Order of two Bloch levels at k = (1, 0, 0) in a base-centred monoclinic lattice with space group C2/c

A particle in the infinite continuum has H = −∇² + V, with

V = −0.4 C₁ + 0.1 C₂ + 0.2 C₃
C₁ = cos x cos y
C₂ = cos 2x
C₃ = sin(x + z) sin y

The coordinates are the phases bᵢ·r of the conventional cell's reciprocal basis, so ∇² = ∂x² + 0.5∂x∂z + 1.25∂y² + 1.5∂z², with energies in units of ħ²b₁²/2m. Reciprocal vectors G = (h, j, l) have integer entries with h + j even, and |G|² = h² + 0.5hl + 1.25j² + 1.5l².

At Bloch vector k = (1, 0, 0), sector A is even under (x, y, z) → (x, −y, z + π), and odd under (−x, −y, −z). Sector B is even under (−x, −y, −z) and (x, −y, z + π). Bound their lowest levels, E_A and E_B, and Δ = E_B − E_A.

Bounds are rounded outwards (lower ones down, upper ones up). Percentages, and bounds on Δ for this V, come from the printed numbers.

Term by term V ≥ −(0.4×1 + 0.1×1 + 0.2×1) = −0.7, and subdividing the cell proves V ≥ v = −0.351.

Sector A has symmetrized waves of kinetic energy 1, 2.75, 5.25, …, of which ten are needed.

function | kinetic energy t | mean square
f₁ = sin x | 1 | 1/2
f₂ = sin y cos z | 2.75 | 1/4
f₃ = sin 2x cos y | 5.25 | 1/4
f₄ = sin x cos 2y | 6 | 1/4
f₅ = cos(x − z) sin 2y | 7 | 1/4
f₆ = cos(2x + z) sin y | 7.75 | 1/4
f₇ = sin 3x | 9 | 1/2
f₈ = sin 3x cos 2y | 14 | 1/4
f₉ = cos(3x + z) sin 2y | 17 | 1/4
f₁₀ = sin 4x cos y | 17.25 | 1/4

C₁f₁ = (1/2) f₃
C₂f₁ = −(1/2) f₁ + (1/2) f₇
C₃f₁ = (1/2) f₂ − (1/2) f₆
Vf₁ = −0.05 f₁ + 0.1 f₂ − 0.2 f₃ − 0.1 f₆ + 0.05 f₇
C₁f₃ = (1/4) f₁ + (1/4) f₄ + (1/4) f₇ + (1/4) f₈
C₂f₃ = (1/2) f₁₀
C₃f₃ = (1/4) f₅ − (1/4) f₉
Vf₃ = −0.1 f₁ − 0.1 f₄ + 0.05 f₅ − 0.1 f₇ − 0.1 f₈ − 0.05 f₉ + 0.05 f₁₀

So f₁ has energy θ = 1 − 0.05 = 0.95, and squared couplings (after normalization) w₂ = 0.1²/2 = 0.005, w₃ = 0.2²/2 = 0.02, w₆ = 0.1²/2 = 0.005 and w₇ = 0.05² = 0.0025. Orthogonal to f₁ and f₃, H ≥ t + v ≥ 2.75 − 0.351 = 2.399. So E = 0.9408 is a lower bound if the Schur complement of H − E on f₁ and f₃ is nonnegative. Each other function lowers that by at most the product of its couplings over t + v − E, which leaves 1/2 × [[a, b], [b, c]], with
a = 0.0092 − 0.005/1.4582 − 0.005/6.4582 − 0.0025/7.7082 ≥ 0.00467
c = 2.1546 − 0.005/4.7082 − 0.00125/5.7082 − 0.01/7.7082 − 0.005/12.7082 − 0.00125/15.7082 − 0.00125/15.9582 ≥ 2.15147
|b| = |−0.1 + 0.005/7.7082| ≤ 0.09936
As a > 0 and ac ≥ b², E_A ≥ 0.9408. From above, f₁ + u f₃ has energy (0.95 − 0.2 u + 2.625 u²)/(1 + 0.5 u²), and u = 0.046 gives E_A ≤ 0.9454.

Sector B starts at t = 1, 1.25, 2.75, …, of which eight are needed.

function | t | mean square
g₁ = cos x | 1 | 1/2
g₂ = cos y | 1.25 | 1/2
g₃ = sin y sin z | 2.75 | 1/4
g₄ = cos 2x cos y | 5.25 | 1/4
g₅ = cos x cos 2y | 6 | 1/4
g₆ = sin(2x + z) sin y | 7.75 | 1/4
g₇ = sin(x + z) sin 2y | 8 | 1/4
g₈ = cos 3x | 9 | 1/2

C₁g₁ = (1/2) g₂ + (1/2) g₄
C₂g₁ = (1/2) g₁ + (1/2) g₈
C₃g₁ = (1/2) g₃ + (1/2) g₆
Vg₁ = 0.05 g₁ − 0.2 g₂ + 0.1 g₃ − 0.2 g₄ + 0.1 g₆ + 0.05 g₈
C₁g₂ = (1/2) g₁ + (1/2) g₅
C₂g₂ = g₄
C₃g₂ = (1/2) g₇
Vg₂ = −0.2 g₁ + 0.1 g₄ − 0.2 g₅ + 0.1 g₇

Here θ = 1 + 0.05 = 1.05, and w₂ = 0.2² = 0.04, w₃ = 0.1²/2 = 0.005, w₄ = 0.2²/2 = 0.02, w₆ = 0.1²/2 = 0.005 and w₈ = 0.05² = 0.0025. Keeping g₁ and g₂, with E = 0.919 below 2.75 − 0.351:
a = 0.131 − 0.005/1.48 − 0.02/3.98 − 0.005/6.48 − 0.0025/7.73 ≥ 0.1215
c = 0.331 − 0.005/3.98 − 0.02/4.73 − 0.005/6.73 ≥ 0.3247
|b| = |−0.2 + 0.01/3.98| ≤ 0.1975
As a > 0 and ac ≥ b², E_B ≥ 0.919. From above, g₁ + u g₂ has energy (1.05 − 0.4 u + 1.25 u²)/(1 + u²), and u = 0.62 gives E_B ≤ 0.927.

So far −0.0264 ≤ Δ ≤ −0.0138, which already puts B lower. Now let P project on a sector's n functions of least kinetic energy, listed above or not. Ritz's upper bound ignores the rest. Schur's lower bound keeps the couplings to them, but lowers V to −0.351 among them. Aronszajn's lowers W = V + 0.351 ≥ 0 to WP(PWP)⁻¹PW, and also bounds the second level, which Temple's inequality needs.

sector | n | Ritz (upper) | Schur | Aronszajn | Temple | (upper − best lower)/splitting | time
A | 1 | 0.9500 | 0.9404 | 0.9407 | 0.9278 | 45% | 4 ms
A | 3 | 0.9426 | 0.9414 | 0.9415 | 0.9384 | 5.3% | 4 ms
A | 7 | 0.9426 | 0.9414 | 0.9415 | 0.9385 | 5.3% | 4 ms
A | 16 | 0.9415535 | 0.9415513 | 0.9415513 | 0.9415369 | 0.011% | 5 ms
A | 37 | 0.94155139 | 0.94155136 | 0.94155136 | 0.94155118 | 0.00014% | 7 ms
B | 1 | 1.05 | 0.75 | 0.82 | 0.60 | 1108% | 5 ms
B | 3 | 0.9245 | 0.9205 | 0.9206 | 0.8809 | 19% | 4 ms
B | 7 | 0.92173 | 0.92075 | 0.92075 | 0.90682 | 4.7% | 5 ms
B | 16 | 0.9207920 | 0.9207908 | 0.9207908 | 0.9207552 | 0.0058% | 4 ms
B | 36 | 0.92079089 | 0.92079084 | 0.92079084 | 0.92078881 | 0.00024% | 8 ms

Hence −0.02076055 ≤ Δ ≤ −0.02076047, and B is lower. Among all the levels at this k (uncertified), E_A is band 2 and E_B is band 1.

First-order perturbation theory gives Δ = 0.1, with the wrong sign. Second order gives 0.95 − 0.005/1.75 − 0.02/4.25 − 0.005/6.75 − 0.0025/8 ≈ 0.941384 for A, which is provably too low, by about 0.81% of |Δ|. For B it gives 1.05 − 0.04/0.25 − 0.005/1.75 − 0.02/4.25 − 0.005/6.75 − 0.0025/8 ≈ 0.881384, which is provably too low, by about 190% of |Δ|.

By Hellmann–Feynman, ⟨C⟩ is a level's slope in that term's amplitude. The means in the converged states are uncertified, and the last column is proved.

term | mean in f₁ | in state A | in g₁ | in state B | Δ without the term
C₁ | 0 | 0.02 | 0 | 0.46 | [0.0999, 0.1000]
C₂ | −1/2 | −0.50 | 1/2 | 0.37 | [−0.110, −0.109]
C₃ | 0 | −0.04 | 0 | −0.03 | [−0.0217, −0.0216]

Removing C₁ reverses the order.